The mixture A₂B in a three-dimensional trap, with Gaussian forces

Two bosons A of mass 1 and one particle B of mass 4 move in ℝ³, each with p²/2m + ½mx² (ħ = ω = 1). A pair at distance r has V = exp(−r²) for AA and V = 4 exp(−r²) for AB. E is the ground-state energy.

Bounds, including those on the pairs' levels, are rounded outwards (lower ones down, upper ones up). The gap and its percentage come from the printed numbers.

The total mass is 2 + 4 = 6. Post's identity makes H − 3/2 a sum of pair terms ½wp² + ½kr² + V, with k = mm′/6 and w = (m + m′)²/(6mm′). Bazley's projection certifies their levels.
pair | number | k | w | √(wk) | first order | level ≥
AA | 1 | 1/6 | 2/3 | 0.3333 | 0.5000 + 0.1925 | 0.6475
AB | 2 | 2/3 | 25/24 | 0.8333 | 1.2500 + 1.1852 | 2.0315
So E ≥ 1.5 + 0.6475 + 2 × 2.0315 = 6.2105.

The internal kinetic energy of A₂ can be reshared, since any normalized mix of pᵢ − P/N, pⱼ − P′/N′ and two species' relative momentum is conjugate to r, with P and P′ their total momenta. A share s from N bosons of total mass M gives like pairs w = 4s/M, and n unlike pairs √w = Σ√(s(N − 1)²/Mn) + √((M + M′)²/6MM′n). A gives 0.4 (was 1/3) to AA and 0.6 (was 2/3) to AB (0.21 s to optimize).
pair | w, rounded down | √(wk) | first order | level ≥
AA | 0.4 × 2 ≥ 0.80000 | 0.3651 | 0.5477 + 0.1754 | 0.6855
AB | [√(0.6 × 1/4) + √(3/8)]² ≥ 0.99934 | 0.8162 | 1.2243 + 1.2058 | 2.0135
Now E ≥ 1.5 + 0.6855 + 2 × 2.0135 = 6.2125.

From above take exp(−½Σar²), with a = 0.14 for AA and 0.37 for AB. A pair has ⟨r²⟩ = (3/2)R and ⟨exp(−r²)⟩ = (1 + R)^(−3/2), where R is its resistance in a network of conductances a. Modes within A have stiffness 2 × 0.14 + 1 × 0.37 = 0.65. Energies are rounded up.
pair | R | (3/4)a(1/m + 1/m′) | (3/4)kR | ⟨V⟩ | all such pairs
AA | 2/0.65 ≈ 3.077 | 0.2100 | 0.3847 | 0.1215 | 0.7162
AB | (1/2)/0.65 + 1/0.7400 ≈ 2.1206 | 0.3469 | 1.0603 | 0.7257 | 4.2658
With the centre of mass, E ≤ 6.4820.

So 6.2125 ≤ E ≤ 6.4820. The gap 0.2695 is 17% of the trial state's Σ|⟨V⟩| = 1.57, and resharing gained little. Gaussians of the unrounded widths overshoot the reshared levels by totals of 0.0157 for AA and 0.2519 for AB, leaving 0.0019 for the trial state's extra kinetic energy and rounding.

Changing only AB gives:
V for AB | A's share to AB | Post | reshared | upper
−4 exp(−r²) | 0.95 | 1.340 | 1.532 | 1.689
2 exp(−r²) | 0.64 | 5.605 | 5.605 | 5.684
8 exp(−r²) | 0.64 | 6.899 | 6.900 | 7.723